Bazley's bounds for two particles on a 3-sphere, with van der Waals repulsion

Two spin-½ fermions on the surface of a 3-sphere in ℝ⁴ have H = −½(∇₁² + ∇₂²) + V, with V = 5/r⁶ along the chord r, for unit radius. E is the lowest level of symmetry ³Pᵉ, whose states are functions of r times x₁y₂ − x₂y₁.

Bounds are rounded outwards (lower ones down, upper ones up). Gaps come from the printed numbers.

Write the state as f(r) times the free state with orbital momenta 1 and 1. On f, H = 3 + K + V, and means ⟨…⟩ have the weight r⁴(4 − r²)^(3/2) on [0, 2]. Here Krᵏ = ¼k(k + 8) rᵏ − k(k + 3) rᵏ⁻², so Kr² = −10 + 5r². ⟨Krᵏ⟩ = 0 gives ⟨r²⟩ = 2, ⟨r⁴⟩ = 14/3, ⟨r⁶⟩ = 12, ⟨r⁸⟩ = 33 and ⟨r¹⁰⟩ = 286/3.

K has eigenfunctions f₀ = 1 and f₁ = 1 − (1/2)r², at 0 and 5, and ⟨f₁²⟩ = ⟨1 − r² + (1/4)r⁴⟩ = 1 − 2 + 7/6 = 1/6. If P projects on the first n, Schwarz's inequality gives Bazley's V ≥ P(PV⁻¹P)⁻¹P. K plus this smaller operator is an n × n matrix with all other levels untouched, so its levels are lower bounds. V⁻¹ = r⁶/5 needs
⟨f₀|r⁶|f₀⟩ = ⟨r⁶⟩ = 12
⟨f₀|r⁶|f₁⟩ = ⟨r⁶ − (1/2)r⁸⟩ = 12 − 33/2 = −9/2
⟨f₁|r⁶|f₁⟩ = ⟨r⁶ − r⁸ + (1/4)r¹⁰⟩ = 12 − 33 + 143/6 = 17/6.
Normalized, V⁻¹ ≈ [[2.400, −2.205], [−2.205, 3.400]], which is inverted before rounding.
n = 1 gives the level 5/12 ≈ 0.417 < 5, so E − 3 ≥ 0.416.
For n = 2, inverting and adding K gives [[1.0303, 0.6680], [0.6680, 5.7273]], with lowest eigenvalue 3.3788 − √(2.3485² + 0.6680²) ≈ 0.937 < 12, so E − 3 ≥ 0.937.

Against the weight's r⁴, ⟨r⁻⁶⟩ diverges, so first-order theory gives no upper bound. Here are the bounds on E − 3, with gaps relative to V's shift of this level, about 1.30.
n | lower | below the final upper bound
1 | 0.416 | 68%
2 | 0.937 | 28%
4 | 1.284 | 1.1%
8 | 1.2961 | 0.19%
16 | 1.298604 | 0.0014%
32 | 1.298622312 | 2.6×10⁻⁶%
Inner projections and Rayleigh–Ritz on 24 powers of r, odd ones included and the trial ones starting at r (0.27 s), give 1.298622308 ≤ E − 3 ≤ 1.298622346. Altogether 4.298622312 ≤ E ≤ 4.298622346.